Temple's inequality for a quadratic-plus-sextic potential in four dimensions

(a) A particle in four dimensions has H = −∇² + V with V = 4r⁶ − r²/4 (ħ²/2m = 1). E₀ is its lowest energy with angular momentum ℓ = 1. Enclose E₀ from the mean and variance of H in simple states, with a proved bound on the next level.
(b) As in (a), with V = 4r⁶ − r²/2.

Bounds are rounded outwards (lower ones down, upper ones up). Gaps and percentages come from the rounded numbers as printed.

(a) Writing ψ = rYf(r), with Y a spherical harmonic, makes f a radial function in 6 dimensions, with ∇²f = f″ + 5f′/r and weight r⁵.

Let E₁ be the next level in this sector. The harmonic potential V₀ = 16r² has levels eₙ = 4(4n + 6). Since
  V − V₀ + 38/3 = 4r⁶ − 65r²/4 + 38/3 = 4r²(r² − 5/4)² + 10(r² − 9/8)² + 1/96 ≥ 0
min–max gives E₁ ≥ 40 − 38/3 = 82/3.

If E₁ ≥ ρ, then (H − E₀)(H − ρ) ≥ 0, so a state of mean energy η < ρ and variance σ² gives Temple's bounds η − σ²/(ρ − η) ≤ E₀ ≤ η. Take ρ = 82/3.

For f = φ = e^(−2r²), (H − 24)f = (4r⁶ − 65r²/4)φ. Averaging over the normalized φ², ⟨rⁿ⁺²⟩/⟨rⁿ⟩ = (n + 6)/8, so ⟨r²⟩ = 3/4, ⟨r⁴⟩ = 3/4, ⟨r⁶⟩ = 15/16, ⟨r⁸⟩ = 45/32 and ⟨r¹²⟩ = 315/64. Then
  (f, (H − 24)f) = ⟨4r⁶ − 65r²/4⟩ = 15/4 − 195/16 = −135/16
  ‖(H − 24)f‖² = ⟨16r¹² − 130r⁸ + 4225r⁴/16⟩ = 315/4 − 2925/16 + 12675/64 = 6015/64
so η = 24 − 135/16 = 249/16 and σ² = 6015/64 − (135/16)² = 5835/256. Thus E₀ ≥ 249/16 − (5835/256)/(82/3 − 249/16) = 6159/452 > 13.62.

So 13.62 ≤ E₀ ≤ 15.57, a gap of 13% of the height above the bottom of the well (15.1). Numerically (uncertified) E₀ ≈ 15.103. On the same scale the lower bound misses it by 9.8%, and the upper by 3.1%. Weinstein's η − σ, which is first order in σ, gives only E₀ ≥ 10.78 for this state.

(b) The harmonic potential V₀ = 16r² has levels eₙ = 4(4n + 6). Since
  V − V₀ + 13 = 4r⁶ − 33r²/2 + 13 = 4r²(r² − 5/4)² + 10(r² − 91/80)² + 39/640 ≥ 0
min–max gives E₁ ≥ 40 − 13 = 27.

Take ρ = 27.

For f = φ = e^(−2r²), (H − 24)f = (4r⁶ − 33r²/2)φ. Averaging over the normalized φ², ⟨rⁿ⁺²⟩/⟨rⁿ⟩ = (n + 6)/8, so ⟨r²⟩ = 3/4, ⟨r⁴⟩ = 3/4, ⟨r⁶⟩ = 15/16, ⟨r⁸⟩ = 45/32 and ⟨r¹²⟩ = 315/64. Then
  (f, (H − 24)f) = ⟨4r⁶ − 33r²/2⟩ = 15/4 − 99/8 = −69/8
  ‖(H − 24)f‖² = ⟨16r¹² − 132r⁸ + 1089r⁴/4⟩ = 315/4 − 1485/8 + 3267/16 = 1557/16
so η = 24 − 69/8 = 123/8 and σ² = 1557/16 − (69/8)² = 1467/64. Thus E₀ ≥ 123/8 − (1467/64)/(27 − 123/8) = 831/62 > 13.40.

So 13.40 ≤ E₀ ≤ 15.38, a gap of 13% of the height above the bottom of the well (15.0). Numerically (uncertified) E₀ ≈ 14.900. On the same scale the lower bound misses it by 10%, and the upper by 3.2%. Weinstein's η − σ, which is first order in σ, gives only E₀ ≥ 10.58 for this state.